The Ising ferromagnet in a field on the close-packed triangular bilayer, from its Lee–Yang zeros

The infinite close-packed triangular bilayer has sites A and B in each cell (r₁,r₂). The bonds are A–A(1,0), A–A(0,1), A–A(1,−1), A–B, A–B(−1,0), A–B(0,−1), B–B(1,0), B–B(0,1), B–B(1,−1) and their translates, where a bare letter means cell 0. Relative to all spins up, each bond of unlike spins has weight u = e^(−2βJ) = 4/5, and each down spin z = e^(−2βh) = 1/4. Bound p = lim (ln Z)/N per site.

Bounds are rounded outwards (lower ones down, upper ones up), and the table's gaps come from the printed numbers.

By Lee and Yang all zeros lie at z = e^(iθ), so p is the mean of g(x) = ½ ln(9/16 + (1/4)x) over x = 2 − 2cos θ in [0, 4], and g's derivatives alternate in sign. The cluster expansion p = Σ bₖzᵏ gives cₖ = ⟨cos kθ⟩ = −k bₖ, and then ⟨x⟩ = 2 − 2c₁, ⟨x²⟩ = 6 − 8c₁ + 2c₂, and so on.

A cell has two sites of coordination 9, nine bonds, ten triangles and 33 four-rings. Expanding the density of down spins on Weitz's tree of self-avoiding walks gives:
b₁ = u⁹, so c₁ ≈ −0.1342
b₂ = (9/2)u¹⁶ − 5u¹⁸, so c₂ ≈ −0.07318
b₃ = 5u²¹ + 21u²³ − 66u²⁵ + (121/3)u²⁷, so c₃ ≈ −0.05477
b₄ = u²⁴ + 12u²⁶ + (93/2)u²⁸ + 16u³⁰ − (2433/4)u³² + 930u³⁴ − (795/2)u³⁶, so c₄ ≈ −0.04562
b₅ = 12u²⁹ + 33u³¹ + 122u³³ + 105u³⁵ − 1011u³⁷ − 3556u³⁹ + 13194u⁴¹ − 13278u⁴³ + (21896/5)u⁴⁵, so c₅ ≈ −0.03986
b₆ = (1/2)u³⁰ + (21/2)u³² + 45u³⁴ + 176u³⁶ + (345/2)u³⁸ + 384u⁴⁰ − (4965/2)u⁴² − 11484u⁴⁴ − 504u⁴⁶ + 129849u⁴⁸ − (514107/2)u⁵⁰ + 192690u⁵² − (155411/3)u⁵⁴, so c₆ ≈ −0.03565

For k = 0, 1, …, the moments mₖ = ⟨xᵏ⟩ begin 1, then about 2.26844, 6.92737, 23.2579, 81.7192, 294.904. The means of (4 − x)xᵏ begin about 1.73156, 2.14637, 4.45162, 11.3123, 31.9727. These means, and the rules and series below, use the unrounded cₖ.

A Gauss, Radau or Lobatto rule replaces the spectrum by a few weighted nodes with the same moments up to order K, fixing none, one or both ends of x's range as nodes. The others are the roots of a polynomial that is orthogonal under the weight which vanishes at those ends. The rule integrates a Hermite interpolant of g, whose remainder has one sign, so rules with a node at 0 give lower bounds and the others upper bounds.
K = 1: Lobatto gives 0.4329 g(0) + 0.5671 g(4) ≈ −0.125 + 0.127, so p ≥ 0.002.
   Gauss gives g(2.268), so p ≤ 0.061.
K = 2: Radau gives 0.2572 g(0) + 0.7428 g(3.054) ≈ −0.0740 + 0.1048, so p ≥ 0.0308.
   Radau gives 0.6273 g(1.240) + 0.3727 g(4) ≈ −0.0428 + 0.0832, so p ≤ 0.0404.
K = 3: Lobatto gives 0.17417 g(0) + 0.537328 g(2.07403) + 0.2885 g(4) ≈ −0.050106 + 0.020927 + 0.064377, so p ≥ 0.0351.
   Gauss, from the roots of x² − 4.2342x + 2.6777, gives 0.4437 g(0.7738) + 0.55633 g(3.4604) ≈ −0.06207 + 0.09903, so p ≤ 0.0370.
K = 4: Radau, from the roots of x² − 5.0852x + 5.2764, gives 0.126666 g(0) + 0.414699 g(1.4525) + 0.458635 g(3.6327) ≈ −0.03644 − 0.01603 + 0.08845, so p ≥ 0.03598.
   Radau, from the roots of x² − 3.23505x + 1.43915, gives 0.336666 g(0.532519) + 0.43483 g(2.7025) + 0.2285 g(4) ≈ −0.06109 + 0.04644 + 0.05099, so p ≤ 0.03634.

Gaps are relative to the last row's midpoint, p ≈ 0.0362.
K | p ≥ | p ≤ | gap/p
5 | 0.036140 | 0.036213 | 0.20%
6 | 0.036172 | 0.036188 | 0.044%
These rules and 6 exact moments took 2 s. The cluster expansion begins with about 0.03355 + 0.002287 + 0.0002853 + 4.455×10⁻⁵ ≈ 0.03617. Over a range of z, until the bounds grow wide, K = 6 gives:
z | p ≥ | p ≤
1/10 | 0.013807 | 0.013808
1/4 | 0.036172 | 0.036188
1/2 | 0.0786 | 0.0804
3/4 | 0.119 | 0.145

The magnetization is M = ⟨(15/16)/(9/16 + (1/4)x)⟩. That function's derivatives have the opposite signs, so the K = 6 rules swap sides and give 0.92148 ≤ M ≤ 0.92170. Using only |cₖ| ≤ 1 beyond order 6 would leave a gap of 2.2×10⁻⁵ in p, 1.4 times the one in the row K = 6.